Bounds along a uniform stretch of NeF¹⁷⁺

Two electrons move in the continuum around fixed nuclei: Ne and F are a distance R apart. In atomic units Ĥ = h₁ + h₂ + 1/r₁₂ + 90/R, with h = −∇²/2 − 10/r_Ne − 9/r_F, and the last term of Ĥ is the Coulomb energy among the centres. The point group is C∞v, of whose rotations about the z axis only multiples of 45° are used to sort the states. Enclose the lowest singlet and triplet at R = 0.2, 0.4 and 0.8, and the two-electron levels between those sizes.

Bounds are rounded outwards (lower ones down, upper ones up), with a²L rounded down and the tangents' coefficients up. Gaps come from the printed numbers.

Certified lower bounds on the lowest few levels of h are:

R | 1σ | 2σ | 3σ | 1π
0.2 | −102.162 | −59.458 | −33.077 | −39.124
0.4 | −74.752 | −62.098 | −26.652 | −32.300
0.8 | −61.343 | −53.112 | −27.388 | −24.141

The electrons' repulsion is positive, so filling those levels gives a lower bound, called bare. Bazley's bound restores part of the repulsion, by the Cauchy–Schwarz inequality 1/r₁₂ ≥ (Q r₁₂ Q)⁻¹ on a set Q of orbital pairs. Correlated Gaussians give the upper bound. If that lies below Bazley's bound ρ on the next level of the same symmetry (or a later one, if several are treated together), their residual, weighted by the inverse kinetic energy, gives a third lower bound (Temple and Lehmann). The lowest singlet has no node and so is totally symmetric, while for other spins the lower bounds are taken over every symmetry and Gaussians are tried in the likeliest. The leading configurations' weights are uncertified. These first tables omit the Coulomb energy among the centres, and give in brackets the gap to the upper bound as a share of the trial function's mean electron repulsion W.

R | lowest singlet found | W | bare | Bazley | ρ | best enclosure
0.2 | ¹Σ⁺ (1σ)² over 99% | 6.280 | −204.324 | −198.434 (8.0%) | −155.86 | [−197.9308680, −197.9307797] (0.0014%)
0.4 | ¹Σ⁺ (1σ)² 98% | 4.602 | −149.504 | −145.003 (8.5%) | −132.3 | [−144.611660, −144.611217] (0.0096%)
0.8 | ¹Σ⁺ (1σ)² 99% | 5.855 | −122.686 | −117.311 (13%) | −113.16 | [−116.55810, −116.55669] (0.024%)

R | lowest triplet found | W | bare | Bazley | ρ | best enclosure
0.2 | ³Σ⁺ 1σ 2σ over 99% | 3.819 | −161.620 | −157.857 (2.3%) | −132.78 | [−157.768609, −157.768259] (0.0092%)
0.4 | ³Σ⁺ 1σ 2σ over 99% | 2.550 | −136.850 | −134.318 (2.7%) | −99.42 | [−134.249288, −134.249177] (0.0044%)
0.8 | ³Σ⁺ 1σ 2σ over 99% | 1.277 | −114.455 | −113.179 (5.6%) | −86.66 | [−113.107622, −113.107365] (0.020%)

R | triplet − singlet with Bazley's bounds | with the best
0.2 | [40.0737797, 40.665741] | [40.1621707, 40.1626090]
0.4 | [10.293217, 10.753823] | [10.361929, 10.362483]
0.8 | [3.37769, 4.203635] | [3.449068, 3.450735]

Scaling lengths by R turns R²Ĥ into a kinetic energy plus R times a fixed potential, so for the total energy R²E is concave. At each size a, adding the centres' unrounded energy gives totals L ≤ E ≤ U. Chords of a²L bound R²E from below, and the trial function, of kinetic energy T, gives the tangent a²T + a(U − T)R from above. U is raised by 0.0001, which covers the rounding of T for R ≥ a/2.

a | singlet [L, U] | T | a²L | tangent | halfway to the next size
0.2 | [252.0691, 252.0694] | 110.7655 | 10.0827 | 4.4307 + 28.2608R | E(0.3) ∈ [127, 144]
0.4 | [80.3883, 80.3889] | 83.1946 | 12.8621 | 13.3112 − 1.1222R | E(0.6) ∈ [14, 36]
0.8 | [−4.0581, −4.0565] | 93.1506 | −2.5972 | 59.6164 − 77.7656R | —

a | triplet [L, U] | T | a²L | tangent | halfway to the next size
0.2 | [292.2313, 292.2319] | 126.7476 | 11.6892 | 5.0700 + 33.0969R | E(0.3) ∈ [145, 165]
0.4 | [90.7507, 90.7510] | 98.5173 | 14.5201 | 15.7628 − 3.1065R | E(0.6) ∈ [19, 39]
0.8 | [−0.6077, −0.6072] | 90.2353 | −0.3890 | 57.7506 − 72.6740R | —